Quantum bond vibrations in a C₁₅H₉ skeleton with one four-membered ring, one five-membered ring and two six-membered rings

In a Su–Schrieffer–Heeger model without Coulomb terms, 15 π electrons in all, each of spin ½, move on 15 carbon atoms, bonded along 1–2–3–4–5–6–7–8–1, 3–8, 5–12–13–14–15–11–12, 6–9–10–11. The one-electron matrix h has −t on each of the 18 bonds, and each t is the coordinate of its own untruncated oscillator, with the potential (t − 1)²/κ and the quantum ω. In units of an unstrained bond's hopping, κ = 0.6 and ω = 0.1. Enclose the ground energy E, counted from the free oscillators' zero-point energy.

Bounds are rounded outwards (lower ones down, upper ones up), and both terms of a bond's energy are rounded so as to lower it. The tables' gaps come from the printed numbers.

At t = 1, det(x + h) = x¹⁵ − 18x¹³ + 124x¹¹ − 2x¹⁰ − 416x⁹ + 22x⁸ + 717x⁷ − 78x⁶ − 609x⁵ + 108x⁴ + 216x³ − 52x² − 19x + 4. The occupied Hückel levels are −2.513, −2.212, −1.684, −1.385, −1.073, −0.645, −0.511, −0.189, the last singly, which give −20.235. A Lewis structure that doubles 1–8, 3–4, 5–12, 6–7, 9–10, 11–15, 13–14, at t = 1.6, gives E ≤ −7·2.6 = −18.2.

At any geometry the electrons' energy is at least −tr|X|, with X = h − μ, and tr|X| ≤ tr(A + XA⁻¹X)/2 for every matrix A > 0. That is quadratic in the t's, so H lies above a set of softened harmonic oscillators. For μ = 0 and a diagonal A, each atom adds −A/2. A bond gains −ct², with c the mean of 1/A on its two atoms, and its ground energy is −c/(1 − κc) + (ω/2)(√(1 − κc) − 1).
A = 2.2, as in McClelland's bound, gives E ≥ −15·1.1 − 18(0.625 + 0.0074) = −27.8832. Better, take A = 2 on the nine atoms with two bonds and 2.4 on the six atoms with three bonds:
four bonds of type 2–2: c = 1/2, 1 − κc = 7/10, energy −0.7143 − 0.0082
ten bonds of type 2–3: c = 11/24, 1 − κc = 29/40, energy −0.6322 − 0.0075
four bonds of type 3–3: c = 5/12, 1 − κc = 3/4, energy −0.5556 − 0.0067
So E ≥ −(9·2 + 6·2.4)/2 − 4·0.7225 − 10·0.6397 − 4·0.5623 = −27.7362.

From above, relaxing the bonds to t = 1 + κp, with p the bond order, moves the levels to −3.33, −2.92, −2.25, −1.87, −1.49, −0.92, −0.77, −0.34, at an elastic cost of 3.627. From the unrounded levels, that determinant gives E ≤ −23.818, and mixing in states with one phonon and one electron–hole pair gives E ≤ −23.881 (20 ms). The tables give upper minus lower bound relative to the upper bound's gain over Hückel, here 3.646. The choice A = |X|, with μ at the Fermi level, makes the inequality exact at one geometry, but here μ lies on the half-filled level, so |X| is singular. The first two rows are worked above, and the last bound is a separate certificate with a full matrix A.
A | E ≥ | gap
a number | −27.8832 | 110%
by number of bonds | −27.7362 | 106%
optimized (20 ms) | −24.263 | 10%

The optimized A leaves frequencies of 0.32 to 0.87 times ω. Against the determinant it loses 0.445, 33% of that in the potential's minimum and 67% in zero-point energy, while the phonon admixture gains 0.063. Uncertified:
bonds | relaxed t | mean t in the lower bound
1–2 | 1.50 | 1.49
1–8, 2–3 | 1.18 | 1.18
3–4 | 1.46 | 1.44
3–8 | 1.23 | 1.24
4–5, 11–15 | 1.31 | 1.31
5–6 | 1.30 | 1.31
5–12 | 1.32 | 1.31
6–7 | 1.29 | 1.30
6–9 | 1.35 | 1.33
7–8 | 1.47 | 1.45
9–10 | 1.41 | 1.42
10–11 | 1.34 | 1.33
11–12 | 1.31 | 1.30
12–13 | 1.32 | 1.32
13–14 | 1.39 | 1.38
14–15 | 1.40 | 1.39

one change | range of relaxed t | E ≥, optimized A | E ≤ | gap
ω = 0.03 | as above | −24.038 | −23.838 | 5.6%
ω = 0.3 | as above | −24.787 | −23.983 | 21%
ω = 0.5 | as above | −25.241 | −24.065 | 31%
ω = 1 | as above | −26.251 | −24.226 | 51%
κ = 0.1 | 1.04 to 1.07 | −20.949 | −20.840 | 18%
κ = 0.2 | 1.07 to 1.15 | −21.618 | −21.446 | 14%
κ = 0.3 | 1.10 to 1.23 | −22.281 | −22.053 | 13%
κ = 1.2 | 1.26 to 2.09 | −28.270 | −27.585 | 9.3%
κ = 1.5 | 1.28 to 2.40 | −30.306 | −29.459 | 9.2%